Quantum Max Cut on a graph with 6 vertices and 8 edges, with weights

On 6 qubits, hᵢⱼ = (1 − SWAPᵢⱼ)/2 projects on a singlet. Bound the top eigenvalue λ of Σ w hᵢⱼ over the 8 edges:
w = 3 on 1–5, 2–4, 3–4, 5–6
w = 2 on 1–2, 3–6
w = 1 on 2–3, 4–5

Bounds are rounded outwards (lower ones down, upper ones up). Percentages come from the printed bounds, and the share of λ that the matching achieves is rounded down.

Any state's score bounds λ from below. A maximum cut, {1,4,6} | {2,3,5}, misses 2–3, and scores 17/2 as a product state. Singlets on the matching 1–2, 3–4, 5–6 leave 1/4 on the other edges, and score 8 + 10/4 = 10.5.

From above, a star of d edges has Σh ≤ (d+1)/2, so the positive parts of 2⟨h⟩ − 1 form a fractional matching. Its dual, yᵢ + yⱼ ≥ w with y = 3 on {5}, 2 on {2,3} and 1 on {4} (0 elsewhere), gives λ ≤ (18 + 8)/2 = 13.

Squares of Hermitian operators are nonnegative, and expand by h² = h and {hᵢⱼ, hᵢₖ} = (hᵢⱼ + hᵢₖ − hⱼₖ)/2. Images are under (1 6)(2 3).
  (3 − 2(h₁₂ + h₁₅))² = 9 − 6(h₁₂ + h₁₅) − 2h₂₅, weight 50, 2 images
  (8 − 5(h₂₄ + h₃₄) − h₄₅)² = 64 − 40(h₂₄ + h₃₄) − 10h₄₅ − 12.5h₂₃ − 2.5(h₂₅ + h₃₅), weight 9
  (5 − 3(h₁₅ + h₅₆) − h₄₅)² = 25 − 15(h₁₅ + h₅₆) − 6h₄₅ − 1.5(h₁₄ + h₄₆) − 4.5h₁₆, weight 10
  (3 − 2(h₂₃ + h₂₄ + h₃₄))² = 9 − 6(h₂₃ + h₂₄ + h₃₄), weight 15
The weighted sum is ≥ 0, with constant 2×50×9 + 9×64 + 10×25 + 15×9 = 1861. Dropping non-edges, each coefficient of −h should reach 150w:
  1–2, 3–6: 50×6 = 300
  1–5, 5–6: 50×6 + 10×15 = 450
  2–3: 9×12.5 + 15×6 = 202.5
  2–4, 3–4: 9×40 + 15×6 = 450
  4–5: 9×10 + 10×6 = 150
So λ ≤ 1861/150 < 12.4067.

Diagonalization certifies 11.99999 ≤ λ ≤ 12.00001. Measured from the lower end, the stars are 8.3% off and these squares 3.4%. At level k of a hierarchy, a semidefinite program finds the best sum of squares of degree-k polynomials in Paulis or swaps:
  Pauli level 1 (9 moments): λ ≤ 16.5001, 38% off
  swap level 1 (34 moments): λ ≤ 12.00001, <0.001% off
  Pauli level 2 (34 moments): λ ≤ 12.00001, <0.001% off
  swap level 2 (43 moments, 0.2 s): λ ≤ 12.00001, <0.001% off

Total spin 3 scores 0. For each lower total spin S, the top eigenvalue, and its bound from swap level 1 with ⟨hS²⟩ = S(S+1)⟨h⟩ imposed:
  S = 2, irrep [5,1], dimension 6 − 1 = 5: x/2 ≈ 5.886, where x² − 15x + 38 = 0; bound 5.887
  S = 1, irrep [4,2], dimension 15 − 6 = 9: x/2 ≈ 10.294, where x⁴ − 49x³ + 828x² − 5616x + 12600 = 0; bound 10.354
  S = 0, irrep [3,3], dimension 20 − 15 = 5: 12; bound 12.001
Only S = 0 has a bound reaching λ.

By the printed squares alone, the matching achieves 10.5/12.4067 ≥ 84.6% of λ.